A quantum Hall bilayer at total filling 1/2 of the n = 3 Landau level, with bare Coulomb repulsion

Spin-polarized electrons, half in each of two infinite planes, are confined to the n = 3 Landau level, at total filling ν = 1/2, with no tunnelling. Lengths are in magnetic lengths ℓ, and energies in e²/ℓ. The pair potential is v(r) = 1/r, with transform v̂(k) = 2π/k. The level's form factor is F = 1 − (3/2)x + (3/8)x² − (1/48)x³, with x = k². Between the layers it is v_o = v(√(r² + d²)), for separations d = 0.4, 1 and 5. We bound ε, the least interaction energy per particle less the uniform mean field, in this projected model.

Bounds are rounded outwards: lower ones and their terms down, and upper ones (the trial states' energies) up. Gaps and percentages come from the printed numbers.

A particle has on average aₘ ≥ 0 partners of relative angular momentum m in its own layer, and bₘ ≥ 0 in the other. The guiding centres Rⱼ have three nonnegative structure factors s = ⟨|Σⱼσⱼ exp(ik·Rⱼ)|²⟩/N, averaged over angles. In s₊, σ = 1 and the mean density's peak is removed; in s₋, σ = ±1 by layer; and in sₓ, σ flips the layer. With [f] = ∫s f exp(−x/2) dx, x = k² and Laguerre's Lₘ(x),

aₘ = 1/2 − 2(−1)ᵐ + ([Lₘ]₊ + [Lₘ]₋)/2, bₘ = 1/2 + ([Lₘ]₊ − [Lₘ]₋)/2, [Lₘ]ₓ = (−1)ᵐ(2 − bₘ).

The last relation holds because swapping a pair's labels is, by the statistics, swapping its positions. Likewise aₘ = 0 for even m. With U_± = F²(v̂ ± v̂_o)/(8π), ε = ε₀ + ([U₊]₊ + [U₋]₋)/2, where ε₀ = −½∫(U₊ + U₋) exp(−x/2) dx = −0.35984, rounded down. Since s ≥ 0, any W ≤ U has [W] ≤ [U], and any Y ≥ 0 has [Y] ≥ 0. A certificate is a W whose moment the constraints bound from below. Interval arithmetic proves each inequality for all x > 0.

d = 0.4.
W₊ = 0.02725L₀ + 0.01495L₂ + 0.00125L₃ + 0.01445L₄ + 0.00345L₅ + 0.023L₆ + 0.0034L₇ = 0.08775 − 0.2705x + 0.5563x²/2 − 0.67255x³/6 + 0.4957x⁴/24 − 0.21285x⁵/120 + 0.0468x⁶/720 − 0.0034x⁷/5040 ≤ U₊
W₋ = 0.02095L₀ + 0.01075L₂ + 0.00135L₃ + 0.01105L₄ + 0.00345L₅ + 0.0172L₆ + 0.0023L₇ = 0.06705 − 0.2063x + 0.4219x²/2 − 0.50455x³/6 + 0.3668x⁴/24 − 0.15495x⁵/120 + 0.0333x⁶/720 − 0.0023x⁷/5040 ≤ U₋
Y = 0.0002L₀ + 0.0001L₂ − 0.0001L₃ + 0.0001L₄ = 0.0003 − 0.0003x + 0.0004x²/2 − 0.0003x³/6 + 0.0001x⁴/24 ≥ 0

x | 0.5 | 0.8 | 0.9 | 2.1 | 3.8 | 4.6 | 5.4 | 7
U₊ | 0.0722 | 0.0004 | 0.0017 | 0.1278 | 0.0343 | 9×10⁻⁶ | 0.0461 | 0.3806
W₊ | 0.0093 | −0.0001 | 0.0004 | 0.0430 | 0.0149 | −0.0005 | 0.0268 | 0.2470
U₋ | 0.0101 | 0.0001 | 0.0003 | 0.0360 | 0.0127 | 3×10⁻⁶ | 0.0200 | 0.1845
W₋ | 0.0070 | −0.0002 | 0.0002 | 0.0337 | 0.0126 | −0.0015 | 0.0151 | 0.1747
Y | 0.0002 | 0.0002 | 0.0002 | 0.0002 | 0.0002 | 0.0002 | 0.0002 | 0.0009

So [W₊]₊ + [W₋]₋ − [Y]ₓ = 0.2478 − 0.1755ν + 0.0065b₀ + 0.0043b₂ + 0.0026a₃ + 0.0035b₄ + 0.0069a₅ + 0.0058b₆ + 0.0057a₇ + 0.0011b₇, and ε ≥ −0.35984 + 0.08002 = −0.27982.

d = 1.
W₊ = 0.03035L₀ + 0.01515L₂ + 0.00265L₃ + 0.0149L₄ + 0.00675L₅ + 0.02285L₆ + 0.0041L₇ = 0.09675 − 0.2974x + 0.60885x²/2 − 0.73025x³/6 + 0.5349x⁴/24 − 0.22995x⁵/120 + 0.05155x⁶/720 − 0.0041x⁷/5040 ≤ U₊
W₋ = 0.02995L₀ + 0.01425L₂ + 0.00285L₃ + 0.0149L₄ + 0.00675L₅ + 0.02245L₆ + 0.0042L₇ = 0.09535 − 0.2945x + 0.60465x²/2 − 0.72595x³/6 + 0.5324x⁴/24 − 0.22965x⁵/120 + 0.05185x⁶/720 − 0.0042x⁷/5040 ≤ U₋
Y = 0.0003L₀ + 0.0002L₂ − 0.0002L₃ + 0.0001L₄ − 0.0001L₇ = 0.0003 + 0.0005x − 0.0019x²/2 + 0.0033x³/6 − 0.0034x⁴/24 + 0.0021x⁵/120 − 0.0007x⁶/720 + 0.0001x⁷/5040 ≥ 0

x | 0.5 | 0.8 | 0.9 | 2.3 | 4.1 | 4.4 | 5.4 | 7
U₊ | 0.0614 | 0.0003 | 0.0014 | 0.1041 | 0.0111 | 0.0018 | 0.0363 | 0.3026
W₊ | 0.0103 | −0.0001 | 0.0005 | 0.0530 | 0.0086 | 0.0012 | 0.0219 | 0.2451
U₋ | 0.0209 | 0.0001 | 0.0006 | 0.0667 | 0.0085 | 0.0014 | 0.0298 | 0.2625
W₋ | 0.0099 | −0.0002 | 0.0004 | 0.0532 | 0.0082 | 0.0004 | 0.0184 | 0.2315
Y | 0.0004 | 0.0003 | 0.0003 | 0.0001 | 0.0003 | 0.0003 | 0.0003 | 0.0018

So [W₊]₊ + [W₋]₋ − [Y]ₓ = 0.2732 − 0.1935ν + 0.0007b₀ + 0.0011b₂ + 0.0055a₃ + 0.0001b₄ + 0.0135a₅ + 0.0004b₆ + 0.0083a₇, and ε ≥ −0.35984 + 0.08822 = −0.27162.

d = 5.
W₊ = 0.0305L₀ + 0.015L₂ + 0.003L₃ + 0.015L₄ + 0.007L₅ + 0.023L₆ + 0.0045L₇ = 0.098 − 0.3035x + 0.6235x²/2 − 0.7505x³/6 + 0.5525x⁴/24 − 0.2395x⁵/120 + 0.0545x⁶/720 − 0.0045x⁷/5040 ≤ U₊
W₋ = W₊ ≤ U₋

x | 0.5 | 0.8 | 1.9 | 4.4 | 6.5 | 10.2 | 15
U₊ | 0.04235 | 0.00024 | 0.07417 | 0.00157 | 0.1847 | 0.5318 | 3.571
W₊ | 0.00993 | −0.00053 | 0.04289 | 0.00071 | 0.1529 | 0.5142 | 3.031
U₋ | 0.03995 | 0.00024 | 0.07402 | 0.00157 | 0.1847 | 0.5318 | 3.571

So [W₊]₊ + [W₋]₋ = 0.276 − 0.196ν + 0.006a₃ + 0.014a₅ + 0.009a₇, and ε ≥ −0.35984 + 0.08900 = −0.27084.

Upper bounds come from Hartree–Fock states. In a coherent one every electron is in the layers' even superposition, and in a staggered one each layer has its own shifted copy of the pattern.

State | d = 0.4 | d = 1 | d = 5
coherent uniform occupation | −0.1509 | −0.1358 | −0.1105
coherent stripes | −0.2477 (period 7.2) | −0.2259 (period 7.2) | −0.1800 (period 7.2)
coherent triangular Wigner crystal | −0.2363 | −0.2174 | −0.1737
coherent triangular crystal of 2-particle bubbles | −0.2288 | −0.2116 | −0.1694
coherent triangular crystal of 3-particle bubbles | −0.2394 | −0.2197 | −0.1755
coherent triangular crystal of 4-particle bubbles | −0.2457 | −0.2247 | −0.1791
coherent triangular crystal of 5-particle bubbles | −0.2449 | −0.2239 | −0.1786
staggered stripes | −0.2388 (period 13.7) | −0.2269 (period 7) | −0.2276 (period 7)
staggered triangular Wigner crystal | −0.2187 | −0.2133 | −0.2090
staggered square Wigner crystal | −0.2251 | −0.2197 | −0.2144
staggered square crystal of 2-particle bubbles | −0.2315 | −0.2340 | −0.2361

Optimized lower bounds follow, first from the pair constraints up to a given m, and last with one group of them left out.

Constraints | d = 0.4 | d = 1 | d = 5 | Time
s ≥ 0 alone | −0.3599 | −0.3599 | −0.3599 | –
m ≤ 1 | −0.3599 | −0.3599 | −0.3599 | 0.1 s
m ≤ 3 | −0.3599 | −0.3599 | −0.3599 | 0.1 s
m ≤ 5 | −0.3599 | −0.3599 | −0.3599 | 0.1 s
m ≤ 7 | −0.2790 | −0.2702 | −0.2693 | 0.3 s
m ≤ 11 | −0.2776 | −0.2655 | −0.2626 | 0.4 s
m ≤ 15 | −0.2773 | −0.2653 | −0.2624 | 0.6 s
m ≤ 19 | −0.2773 | −0.2652 | −0.2623 | 0.7 s
m ≤ 19 without the statistics' zeros | −0.2773 | −0.2653 | −0.2625 | –
m ≤ 18 without aₘ ≥ 0 | −0.2852 | −0.2816 | −0.2814 | –
m ≤ 19 without bₘ ≥ 0 | −0.2855 | −0.2663 | −0.2624 | –
m ≤ 19 without sₓ ≥ 0 | −0.2773 | −0.2652 | −0.2623 | –

With gaps relative to the best trial energy:
At d = 0.4, −0.2773 ≤ ε ≤ −0.2477 (12%).
At d = 1, −0.2652 ≤ ε ≤ −0.2340 (13%).
At d = 5, −0.2623 ≤ ε ≤ −0.2361 (11%).

The first amplitudes at the relaxations' optima are uncertified, and 0 means under 0.0005.

m | 0 | 1 | 2 | 3 | 4 | 5 | 6 | 7
pseudopotential Vₘ in a layer | 0.447 | 0.325 | 0.333 | 0.288 | 0.297 | 0.264 | 0.281 | 0.226
d = 0.4, Vₘ across | 0.393 | 0.317 | 0.303 | 0.279 | 0.270 | 0.253 | 0.242 | 0.218
d = 0.4, aₘ | 0 | 1.01 | 0 | 0 | 0 | 0 | 0 | 0
d = 0.4, bₘ | 0 | 0.73 | 0 | 2.74 | 0 | 0 | 0 | 0
d = 1, Vₘ across | 0.334 | 0.292 | 0.273 | 0.256 | 0.243 | 0.229 | 0.216 | 0.202
d = 1, aₘ | 0 | 1.10 | 0 | 0 | 0 | 0 | 0 | 0
d = 1, bₘ | 0 | 0.52 | 0 | 2.85 | 0.05 | 0 | 0 | 0
d = 5, Vₘ across | 0.161 | 0.156 | 0.151 | 0.146 | 0.142 | 0.137 | 0.134 | 0.130
d = 5, aₘ | 0 | 1.16 | 0 | 0 | 0 | 0 | 0 | 0
d = 5, bₘ | 0 | 0 | 0 | 2.73 | 1.33 | 0 | 0 | 0